A rational local energy for a Coulomb-plus-linear potential in three dimensions

(a) A particle in three dimensions has H = −∇² + V with V = 9r − 1/r (ħ²/2m = 1). E₀ is its lowest energy with angular momentum ℓ = 1. Bound E₀ by Barta's inequality, with a polynomial factor in the positive function, and by a trial state.
(b) As in (a), with V = 9r − 4/r.
(c) As in (a), with V = 9r − 6/r.

Bounds are rounded outwards (lower ones down, upper ones up). Gaps and percentages come from the rounded numbers as printed.

(a) Writing ψ = rYf(r), with Y a spherical harmonic, makes f a radial function in 5 dimensions, with ∇²f = f″ + 4f′/r and weight r⁴.

If f > 0 and U = Hf/f, the energy of any gf is ∫f²(g′² + Ug²) with the same weight, so E₀ ≥ inf U.

Take f = φ = e^(−2r). Then
  f′/φ = −2
  ∇²f/φ = 4 − 8/r
  U = 9r − 4 + 7/r
  r(U − 59/5) = 9r² − 79r/5 + 7 = 9(r − 79/90)² + 59/900 ≥ 0
so E₀ ≥ 59/5 = 11.8.

Take f = (1 + 2r)φ with φ = e^(−3r). Then
  f′/φ = −6r − 1
  ∇²f/φ = 18r − 27 − 4/r
  U = (18r² − 9r + 25 + 3/r)/(1 + 2r)
  r(2r + 1)(U − 61/5) = 18r³ − 167r²/5 + 64r/5 + 3 = (r − 1)²(18r + 13/5) + 2/5 ≥ 0
so E₀ ≥ 61/5 = 12.2.

Take f = (1 − r/4 + 13r²/2)φ with φ = e^(−4r). It is positive, as 13r²/2 − r/4 + 1 = (1/64)(r − 8)² + 415r²/64. Then
  f′/φ = −26r² + 14r − 17/4
  ∇²f/φ = 104r² − 212r + 87 − 17/r
  U = (117r³/2 − 425r²/4 + 429r/2 − 347/4 + 16/r)/(1 − r/4 + 13r²/2)
  r(26r² − r + 4)(U − 157/12) = 234r⁴ − 4591r³/6 + 10453r²/12 − 1198r/3 + 64 = (r − 6/5)²[234(r − 6107/14040)² + 144551/842400] + 1007r²/900 + 176r/375 ≥ 0
so E₀ ≥ 157/12 > 13.08.

Upper bound. The mean energy of any trial state is at least E₀. The state f = e^(−a²r²/2) has ⟨rⁿ⁺²⟩/⟨rⁿ⟩ = (n + 5)/(2a²) and ⟨r⟩ = 8/(3√π·a), and kinetic energy 5a²/2. So ⟨H⟩ = 5a²/2 + 24/(√π·a) − 4a/(3√π), which has a minimum near a = 1.45, and a = 3/2 gives E₀ ≤ 45/8 + 16/√π − 2/√π = 45/8 + 14/√π < 13.53.

So 13.08 ≤ E₀ ≤ 13.53, a gap of 8.6% of the kinetic energy (5.23). Numerically (uncertified) E₀ ≈ 13.455. On the same scale the lower bounds 11.80, 12.20 and 13.08 miss it by 32%, 24% and 7.2%, and the upper by 1.4%.

(b) Take f = φ = e^(−5r/2). Then
  f′/φ = −5/2
  ∇²f/φ = 25/4 − 10/r
  U = 9r − 25/4 + 6/r
  r(U − 67/8) = 9r² − 117r/8 + 6 = 9(r − 13/16)² + 15/256 ≥ 0
so E₀ ≥ 67/8 > 8.37.

Take f = (1 + 2r)φ with φ = e^(−3r). Then
  f′/φ = −6r − 1
  ∇²f/φ = 18r − 27 − 4/r
  U = (18r² − 9r + 19)/(1 + 2r)
  (2r + 1)(U − 71/8) = 18r² − 107r/4 + 81/8 = 18(r − 3/4)² + r/4 ≥ 0
so E₀ ≥ 71/8 > 8.87.

Take f = (1 + r + 11r²/2)φ with φ = e^(−17r/4). Then
  f′/φ = −187r²/8 + 27r/4 − 13/4
  ∇²f/φ = 3179r²/32 − 2703r/16 + 761/16 − 13/r
  U = (99r³/2 − 2891r²/32 + 2495r/16 − 825/16 + 9/r)/(1 + r + 11r²/2)
  r(11r² + 2r + 2)(U − 289/30) = 99r⁴ − 68797r³/240 + 35113r²/120 − 14687r/120 + 18 = (r − 2/5)²[99(r − 21/20)² + 107r/240 + 6057/65600] + (4107/2624)(r − 534/925)² ≥ 0
so E₀ ≥ 289/30 > 9.63.

Upper bound. The state f = e^(−a²r²/2) has ⟨rⁿ⁺²⟩/⟨rⁿ⟩ = (n + 5)/(2a²) and ⟨r⟩ = 8/(3√π·a), and kinetic energy 5a²/2. So ⟨H⟩ = 5a²/2 + 24/(√π·a) − 16a/(3√π), which has a minimum near a = 1.63, and a = 5/3 gives E₀ ≤ 125/18 + 72/(5√π) − 80/(9√π) < 10.06.

A more flexible state does better. Take f = (1 + 9r)φ with φ = e^(−15r/4), so that f′/φ = 21/4 − 135r/4. Averaging over the normalized φ², ⟨rⁿ⁺¹⟩/⟨rⁿ⟩ = 2(n + 5)/15, so ⟨1/r⟩ = 15/8, ⟨r⟩ = 2/3, ⟨r²⟩ = 8/15 and ⟨r³⟩ = 112/225. Then
  norm = ⟨81r² + 18r + 1⟩ = 216/5 + 12 + 1 = 281/5
  kinetic = ⟨18225r²/16 − 2835r/8 + 441/16⟩ = 1215/2 − 945/4 + 441/16 = 6381/16
  potential = ⟨729r³ + 162r² − 315r − 72 − 4/r⟩ = 9072/25 + 432/5 − 210 − 72 − 15/2 = 7989/50
and E₀ ≤ (6381/16 + 7989/50)/(281/5) < 9.94.

So 9.63 ≤ E₀ ≤ 9.94, a gap of 4.6% of the kinetic energy (6.69). Numerically (uncertified) E₀ ≈ 9.888. On the same scale the lower bounds 8.37, 8.87 and 9.63 miss it by 23%, 15% and 3.9%, and the upper bounds 10.06 and 9.94 by 2.6% and 0.78%.

(c) Take f = φ = e^(−3r). Then
  f′/φ = −3
  ∇²f/φ = 9 − 12/r
  U = 9r − 9 + 6/r
  r(U − 17/3) = 9r² − 44r/3 + 6 = 9(r − 22/27)² + 2/81 ≥ 0
so E₀ ≥ 17/3 > 5.666.

Take f = (1 + 2r)φ with φ = e^(−7r/2). Then
  f′/φ = −7r − 3/2
  ∇²f/φ = 49r/2 − 119/4 − 6/r
  U = (18r² − 31r/2 + 71/4)/(1 + 2r)
  (2r + 1)(U − 129/20) = 18r² − 142r/5 + 113/10 = 18(r − 71/90)² + 22/225 ≥ 0
so E₀ ≥ 129/20 = 6.45.

Take f = (1 + 2r + 4r²)φ with φ = e^(−13r/3). Then
  f′/φ = −52r²/3 − 2r/3 − 7/3
  ∇²f/φ = 676r²/9 − 910r/9 + 61/9 − 28/(3r)
  U = (36r³ − 514r²/9 + 775r/9 − 169/9 + 10/(3r))/(1 + 2r + 4r²)
  r(4r² + 2r + 1)(U − 7) = 36r⁴ − 766r³/9 + 649r²/9 − 232r/9 + 10/3 = 36(r² − 383r/324 + 3/10)² + (121/756)(r − 42/55)² + 2357r²/51030 ≥ 0
so E₀ ≥ 7.

Upper bound. Take f = φ = √r·e^(−7r/2), so that f′/φ = 1/(2r) − 7/2. Averaging over the normalized φ², ⟨rⁿ⁺¹⟩/⟨rⁿ⟩ = (n + 6)/7, so ⟨1/r²⟩ = 49/20, ⟨1/r⟩ = 7/5 and ⟨r⟩ = 6/7. Then
  kinetic = ⟨49/4 − 7/(2r) + 1/(4r²)⟩ = 49/4 − 49/10 + 49/80 = 637/80
  potential = ⟨9r − 6/r⟩ = 54/7 − 42/5 = −24/35
and E₀ ≤ 637/80 − 24/35 = 815/112 < 7.277.

So 7.000 ≤ E₀ ≤ 7.277, a gap of 3.5% of the kinetic energy (8.00). Numerically (uncertified) E₀ ≈ 7.2202. On the same scale the lower bounds 5.666, 6.450 and 7.000 miss it by 19%, 9.6% and 2.8%, and the upper by 0.71%.